Lowest energy at 4 flux quanta per cell in a rectangular lattice with plane group p2mg

A spinless charge in the infinite plane has H = (−i∇ − A)² + V, with

V = 0.4 C₁ + 0.4 C₂
C₁ = sin x sin y
C₂ = cos 2x cos y

The coordinates are the phases bᵢ·r of the cell's reciprocal basis, so ∇² = ∂x² + 0.75∂y², with energies in units of ħ²b₁²/2m. Reciprocal vectors G = (h, j) have integer entries, and |G|² = h² + 0.75j². Lengths are in units of 1/b₁. The field B = curl A is uniform, and B times the cell's area is 2π × 4. Bound the bottom E₀ of the spectrum.

Bounds are rounded outwards (lower ones down, upper ones up) unless marked ≈, and the factors exp(−X/2) and √(1 − exp(−X)) below are rounded up. Percentages come from the printed numbers.

The cell's area is 4π²/√0.75, so B ≈ 0.551328895, and without V the Landau levels are (2n + 1)B. Term by term V ≥ −(0.4×1 + 0.4×1) = −0.8, and subdividing the cell proves V ≥ v = −0.566. Hence E₀ ≥ B + v ≥ −0.015. By the diamagnetic inequality, E₀ is also at least its value with no field, which plane waves put above −0.032. To mix the two, let K = (−i∇ − A)² ≥ B and write H = 0.8K + (0.2K + V). The bracket is at least the bottom of −0.2∇² + V, which plane waves put above −0.136. So E₀ ≥ 0.8B − 0.136 ≥ 0.305, better than either.

Let P project on the lowest Landau level. It turns a wave exp(iG·r) into exp(−X/2) times a unitary, with X = |G|²/2B. These are the waves of V and V²:

wave | G² | sum of coefficients' sizes ≤ | X | exp(−X/2) ≤
C₁ | 1.75 | 1 | 1.587 | 0.453
C₂ | 4.75 | 1 | 4.308 | 0.117
C₄ = cos 2x | 4 | 1 | 3.628 | 0.164
C₅ = sin x sin 2y | 4 | 1 | 3.628 | 0.164
C₆ = cos 2x cos 2y | 7 | 1 | 6.35 | 0.042
C₇ = sin 3x sin 2y | 12 | 1 | 10.9 | 0.005
C₈ = cos 4x | 16 | 1 | 14.5 | 0.001
C₉ = cos 4x cos 2y | 19 | 1 | 17.2 | 0.001

So ‖PVP‖ ≤ 0.4×0.453 + 0.4×0.117 = 0.228. Each wave leaks out of the level with amplitude √(1 − exp(−X)), so the squared coupling to higher levels is at most (0.4×0.892 + 0.4×0.994)² ≤ 0.570. It's also at most ‖PV²P‖, and
V² = 0.08 − 0.04 C₄ − 0.08 C₅ + 0.04 C₆ + 0.08 C₇ + 0.04 C₈ + 0.04 C₉
makes that at most 0.08 + 0.04×0.164 + 0.08×0.164 + 0.04×0.042 + 0.08×0.005 + 0.04×0.001 + 0.04×0.001 ≤ 0.102. The two blocks of H are at least B − 0.228 ≥ 0.3233 and 3B + v ≥ 1.0879. The 2×2 matrix with that diagonal and squared coupling 0.102 gives E₀ ≥ 0.207, which is no improvement. From above, the level's Gaussian state damps each wave by exp(−X). Centred at (1/2, 3/2)π, where C₁ ≈ −1.00 and C₂ ≈ 0, it gives E₀ ≤ 0.470.

The unitaries for (1, 0) and (0, 1) commute up to exp(±2πi × 1/4), so they reduce to 4×4 clock and shift matrices, times phases exp(iθ₁) and exp(iθ₂). Now let P keep N levels. At each θ, Ritz's method gives an upper bound. Any E < (2N + 1)B + v is a lower one if no eigenvalue falls below it on subtracting [PV²P − (PVP)²]/[(2N + 1)B + v − E] (Schur). The best state's energy is stationary in θ, so a grid of half-spacing δ misses it by at most ½Σ|V(G)|(|h| + |j|)²δ² ≈ 2.60δ², an allowance that the lower bounds include.

N | (2N + 1)B + v | E₀ ≥ | E₀ ≤ | width/(B − E₀) | allowance for θ | time
1 | 1.09 | 0.334 | 0.424 | 61% | 0.00055 | 0.3 s
2 | 2.19 | 0.386 | 0.421 | 24% | 0.00055 | 0.5 s
4 | 4.40 | 0.4004 | 0.4087 | 5.6% | 6.1×10⁻⁵ | 0.96 s
8 | 8.81 | 0.40256 | 0.40280 | 0.16% | 6.8×10⁻⁶ | 1.7 s
20 | 22.04 | 0.4026146 | 0.4026216 | 0.0047% | 6.8×10⁻⁶ | 8.2 s

So 0.4026146 ≤ E₀ ≤ 0.4026216, and the lattice lowers the energy by between 0.1487072 and 0.1487143. The lowest level's upper bound alone finds 86% of the proved 0.1487072. At other fields:

flux quanta | B | E₀ | B − E₀
0 | 0 | [−0.032, −0.031] | [0.031, 0.032]
2 | 0.2757 | [0.170, 0.172] | [0.103, 0.106]
4 | 0.551328895 | [0.4026146, 0.4026216] | [0.1487072, 0.1487143]
8 | 1.1027 | [0.877, 0.878] | [0.224, 0.226]